The magnetization curve of the spin-½ Heisenberg chain of linked tetrahedra

Each cell n ∈ ℤ has spins aₙ, bₙ, cₙ and dₙ of length ½ (ħ = 1), and

H = H₀ − h Sᶻ_total, with H₀ = Σₙ [aₙ·bₙ + aₙ·cₙ + aₙ·dₙ + bₙ·cₙ + bₙ·dₙ + cₙ·dₙ + 1.5 dₙ·aₙ₊₁].

Bound M, the ground state's Sᶻ per cell, for h ≥ 0.

Bounds on energies, M and h are rounded outwards (lower ones down, upper ones up). Widths come from the printed bounds.

Let e(h) be the ground-state energy per cell. At h = 2.1, the translates of

K = a₂·b₂ + a₂·c₂ + a₂·d₂ + b₂·c₂ + b₂·d₂ + c₂·d₂ + 0.75 d₁·a₂ + 0.75 d₂·a₃ − 1.75 aᶻ₂ − 0.35 aᶻ₃ − 2.1 bᶻ₂ − 2.1 cᶻ₂ − 0.5 dᶻ₁ − 1.6 dᶻ₂

add up to H. The lowest sectors of K begin at −2.458 for total Sᶻ = 0 (20 states), −3.291 for 1 (15), −3.194 for 2 (6) and −2.325 for 3 (1). So e(2.1) ≥ −3.291.

Below, L ≤ e comes in the same way from clusters of up to ten spins, with the best added operator that cancels between translates. These are separate certificates, which are not printed, and L(2.1) = −3.2362 improves on the bound from K. A matrix-product state with ⟨H₀⟩ ≤ ε and magnetization m (both rounded safely) gives e ≤ U = ε − hm, rounded up. Reversing all spins shows that M ≥ 0 for h > 0. A ground state at h is a trial state at h′, so (h′ − h)M ≤ U(h) − L(h′), and the best h′ on each side gives the last column. A cluster certificate proves M = 2 for h > 3.501.

h | ε | m | U | L | proved M
0 | −1.951 | 0 | −1.951 | −1.973 | within ±0.074
0.3 | −1.951 | 0 | −1.951 | −1.973 | 0 to 0.17
0.6 | −1.7899 | 0.3333 | −1.9898 | −2.002 | 0.05 to 0.46
0.9 | −1.672 | 0.5 | −2.122 | −2.1276 | 0.40 to 0.73
1.2 | −1.1276 | 1 | −2.3276 | −2.339 | 0.66 to 1.01
1.5 | −1.1276 | 1 | −2.6276 | −2.635 | 0.962 to 1.015
1.8 | −1.1276 | 1 | −2.9276 | −2.9349 | 0.981 to 1.029
2.1 | −1.1276 | 1 | −3.2276 | −3.2362 | 0.98 to 1.10
2.4 | −0.7779 | 1.1496 | −3.5369 | −3.555 | 1.00 to 1.34
2.7 | −0.3891 | 1.3026 | −3.9061 | −3.937 | 1.17 to 1.44
3 | 0.0119 | 1.4432 | −4.3177 | −4.338 | 1.27 to 1.59
3.3 | 0.5963 | 1.628 | −4.7761 | −4.792 | 1.46 to 1.83
3.6 | 1.875 | 2 | −5.325 | −5.325 | 2

The trial states stay at m ≈ 0 from h = 0 to 0.3, but with U − L up to 0.022 there, M is held only loosely. The trial state at h = 0 has, averaged over n, ⟨aₙ·bₙ⟩ = 0.000, ⟨aₙ·cₙ⟩ = 0.000, ⟨aₙ·dₙ⟩ = −0.171, ⟨bₙ·cₙ⟩ = −0.750, ⟨bₙ·dₙ⟩ = 0.000, ⟨cₙ·dₙ⟩ = 0.000 and ⟨dₙ·aₙ₊₁⟩ = −0.687.

The trial energy −1.1276 − h exceeds L(1.2) by at most 0.0114 and L(2.1) by at most 0.0086, so 1 − 0.0114/(h − 1.2) ≤ M ≤ 1 + 0.0086/(2.1 − h) in between. For 1.425 ≤ h ≤ 1.875, this keeps M within 0.949 to 1.039, where 1 is 1/2 of saturation. The trial state at h = 1.2 has, averaged over n, ⟨aᶻₙ⟩ = 0.038, ⟨bᶻₙ⟩ = 0.462, ⟨cᶻₙ⟩ = 0.462, ⟨dᶻₙ⟩ = 0.038, ⟨aₙ·bₙ⟩ = −0.081, ⟨aₙ·cₙ⟩ = −0.081, ⟨aₙ·dₙ⟩ = −0.093, ⟨bₙ·cₙ⟩ = 0.250, ⟨bₙ·dₙ⟩ = −0.081, ⟨cₙ·dₙ⟩ = −0.081 and ⟨dₙ·aₙ₊₁⟩ = −0.641.

At h = 1.8, the rows 1.2 and 2.1 give (−2.339 + 2.9276)/0.6 ≤ M ≤ (−2.9276 + 3.2362)/0.3. That interval depends on the cluster (a run of sites in the order a₁, b₁, c₁, d₁, a₂, …) as follows. The row d₁…a₃ beats the −3.291 of K on the same cluster, because K has only simple weights and no other added operator.

best of up to three clusters of each length, by the sum of both L | L(1.2) | L(2.1) | M(1.8) | width, as a part of saturation | time
a₁…a₂ | −2.592 | −3.339 | 0.55 to 1.38 | 42% | 0.07 s
d₁…a₃ | −2.441 | −3.289 | 0.81 to 1.21 | 20% | 0.1 s
c₁…a₃ | −2.421 | −3.275 | 0.84 to 1.16 | 16% | 0.2 s
b₁…a₃ | −2.37 | −3.259 | 0.92 to 1.11 | 9.5% | 0.5 s
a₁…a₃ | −2.343 | −3.24 | 0.974 to 1.042 | 3.4% | 2 s
first table (up to 10 spins) | −2.339 | −3.2362 | 0.981 to 1.029 | 2.4% | 8 s

The rounded table can't prove an exactly flat plateau, but it limits how wide one can be. A state of magnetization M has ⟨H₀⟩ ≥ L + hM for every row of the first table. To be a ground state it must lie at or below every trial energy, which is possible only between the fields listed here for chosen values of M.

M | ⟨H₀⟩ ≥ | lowest h | highest h
0 | −1.973 | 0 | (−1.7899 + 1.973)/0.3333 ≤ 0.55
1 | −1.1349 | (−1.1349 + 1.672)/(1 − 0.5) ≥ 1.07 | (−0.7779 + 1.1349)/(1.1496 − 1) ≤ 2.39